Casimir inequalities for a spin-½ Heisenberg strip with four sites, one pentagon and one pendant spin per cell

Each cell n ∈ ℤ has spins aₙ, bₙ, cₙ and dₙ of length ½ (ħ = 1), and

H = Σₙ [2 (aₙ·bₙ + aₙ·dₙ + bₙ·cₙ + bₙ·aₙ₊₁) + dₙ·bₙ₊₁].

Bound the ground-state energy per cell, e, in exact rationals by adding angular momenta.

Bounds and percentage ranges are rounded outwards (lower ends down, upper ends up), but a fraction's decimal after ≈ is rounded to the nearest. The gap and percentages come from the printed bounds.

Averaged over n, let x = ⟨aₙ·bₙ⟩, y = ⟨aₙ·dₙ⟩, z = ⟨bₙ·cₙ⟩, u = ⟨bₙ·aₙ₊₁⟩ and v = ⟨dₙ·bₙ₊₁⟩, so that e = 2x + 2y + 2z + 2u + v. A block here is two groups of spins, with one coupling inside each and one between them. The pairs in a group of total length A add up to [A(A + 1) − Σs(s + 1)]/2, and groups of lengths A ≥ B have a scalar product in [−B(A + 1), AB]. A block's lowest level is a linear inequality on the means, and a linear program combines these.

Single bonds give x ≥ −3/4, y ≥ −3/4, z ≥ −3/4, u ≥ −3/4 and v ≥ −3/4, so e ≥ −3/2 − 3/2 − 3/2 − 3/2 − 3/4 = −27/4 = −6.75.

Blocks of three spins:
- a₁·(b₁ + d₁) ≥ −½×(1 + 1), so x + y ≥ −1 (the last optimum had −3/2).
- b₂·(d₁ + a₂) ≥ −½×(1 + 1), so x + v ≥ −1 (was −3/2).
- d₁·(a₁ + b₂) ≥ −½×(1 + 1), so y + v ≥ −1 (was −3/2).
- b₁·(c₁ + a₂) ≥ −½×(1 + 1), so z + u ≥ −1 (was −3/2).
Then e = (3/2)(x + y) + (1/2)(x + v) + (1/2)(y + v) + 2(z + u) ≥ −3/2 − 1/2 − 1/2 − 2 = −9/2 = −4.5. An optimal point is x = −1/2, y = −1/2, z = −1/2, u = −1/2, v = −1/2.

Blocks of four spins:
- b₁·(a₁ + c₁ + a₂) ≥ −½×(3/2 + 1), so x + z + u ≥ −5/4 (was −3/2).
Then e = (x + y) + (x + z + u) + (y + v) + (z + u) ≥ −1 − 5/4 − 1 − 1 = −17/4 = −4.25. An optimal point is x = −1/4, y = −3/4, z = −3/4, u = −1/4, v = −1/4. Such blocks of five or six gain nothing in x, y, z, u and v alone.

Bring in the uncoupled p = ⟨bₙ·dₙ⟩, q = ⟨bₙ·bₙ₊₁⟩ and r = ⟨bₙ·dₙ₊₁⟩, which must cancel in the end:
- With b₁ + b₂ + d₂ of length ½ or 3/2, 3 a₂·(b₁ + b₂ + d₂) + b₁·b₂ + b₁·d₂ + b₂·d₂ is at least −9/4 − 3/4 = −3 or −15/4 + 3/4 = −3, so 3x + 3y + 3u + p + q + r ≥ −3.
- (a₁ + b₁ + d₁)² ≥ 3/4 (spin ½ or more) puts its three pairs' sum at or above (3/4 − 3×3/4)/2, so x + y + p ≥ −3/4.
- b₂·(d₁ + c₂) ≥ −½×(1 + 1), so z + v ≥ −1.
- With d₁ + b₂ of length 0 or 1, −2 b₁·(d₁ + b₂) + d₁·b₂ is at least 0 − 3/4 = −3/4 or −1 + 1/4 = −3/4, so v − 2p − 2q ≥ −3/4.
- With b₁ + b₂ of length 0 or 1, −2 d₂·(b₁ + b₂) + b₁·b₂ is at least 0 − 3/4 = −3/4 or −1 + 1/4 = −3/4, so −2p + q − 2r ≥ −3/4.
Then e = (4/9)(3x + 3y + 3u + p + q + r) + (2/3)(x + y + p) + (2/3)z + (2/3)(z + u) + (2/3)(z + v) + (1/3)(v − 2p − 2q) + (2/9)(−2p + q − 2r) ≥ −4/3 − 1/2 − 1/2 − 2/3 − 2/3 − 1/4 − 1/6 = −49/12 ≈ −4.0833. An optimal point is x = −1/6, y = −3/4, z = −3/4, u = −1/4, v = −1/4, p = 1/6, q = 1/12, r = 1/4.

All two-group blocks of up to six among seven consecutive spins (ordered a₁, b₁, c₁, d₁, a₂, …), with 24 unknowns, give e ≥ −4 from 16 inequalities, a separate certificate that is not printed. The uncoupled p, q and r were picked with hindsight, by trying subsets of the means in this program's certificate.

From above, take products of blocks in which two groups at full length are coupled to their least total spin. The projection theorem gives the moments, and a bond between blocks has their product. Periods of 1 and 2 cells were searched.
- Single spins, repeated every cell: point a₁, c₁ up and b₁, d₁ down. Then x = −1/4, y = −1/4, z = −1/4, u = −1/4 and v = 1/4, so e ≤ −7/4 = −1.75.
- Pairs, repeated every cell: couple a₁ with d₁ to a singlet, so that ⟨a₁·d₁⟩ = −3/4; likewise b₁ with c₁. Then x = 0, y = −3/4, z = −3/4, u = 0 and v = 0, so e ≤ −3.
- Up to five spins: nothing lower was found.

Numerically, locally translation-invariant density matrices on 11 spins certify e ≥ −3.474 (0.8 s for the best cluster tried), and a matrix-product state of bond dimension 32 certifies e ≤ −3.463 (0.9 s). The gap between the rational bounds −4 (from all two-group blocks) and −3 is 1.00, about 29% of |e| ≈ 3.463. By the numerical bounds, the rational lower bound's own error is 52 to 54% of that gap.

The matrix-product state has x = −0.195, y = −0.641, z = −0.639, u = −0.213, v = −0.087, p = 0.144, q = 0.033 and r = 0.159 (uncertified). Its excess over −49/12 is the sum of each inequality's slack times its multiplier:

inequality | slack | multiplier | product
3x + 3y + 3u + p + q + r ≥ −3 | 0.189 | 4/9 | 0.084
x + y + p ≥ −3/4 | 0.058 | 2/3 | 0.039
z ≥ −3/4 | 0.111 | 2/3 | 0.074
z + u ≥ −1 | 0.148 | 2/3 | 0.099
z + v ≥ −1 | 0.274 | 2/3 | 0.183
v − 2p − 2q ≥ −3/4 | 0.309 | 1/3 | 0.103
−2p + q − 2r ≥ −3/4 | 0.177 | 2/9 | 0.039

These products, from the rounded means, add up to 0.621.

With coupling J on the v bonds, e = 2x + 2y + 2z + 2u + Jv. Keep to coupled pairs. Other blocks then matter too:
- b₂·(d₁ + a₂ + c₂ + a₃) ≥ −½×(2 + 1), so x + z + u + v ≥ −3/2.
- b₂·(d₁ + a₃) ≥ −½×(1 + 1), so u + v ≥ −1.

J | optimal x, y, z, u, v | e ≥
0 to 4 | −1/4, −3/4, −3/4, −1/4, −1/4 | −4 − (1/4)J
4 to 8 | −1/4, −1/4, −1/4, −1/4, −3/4 | −2 − (3/4)J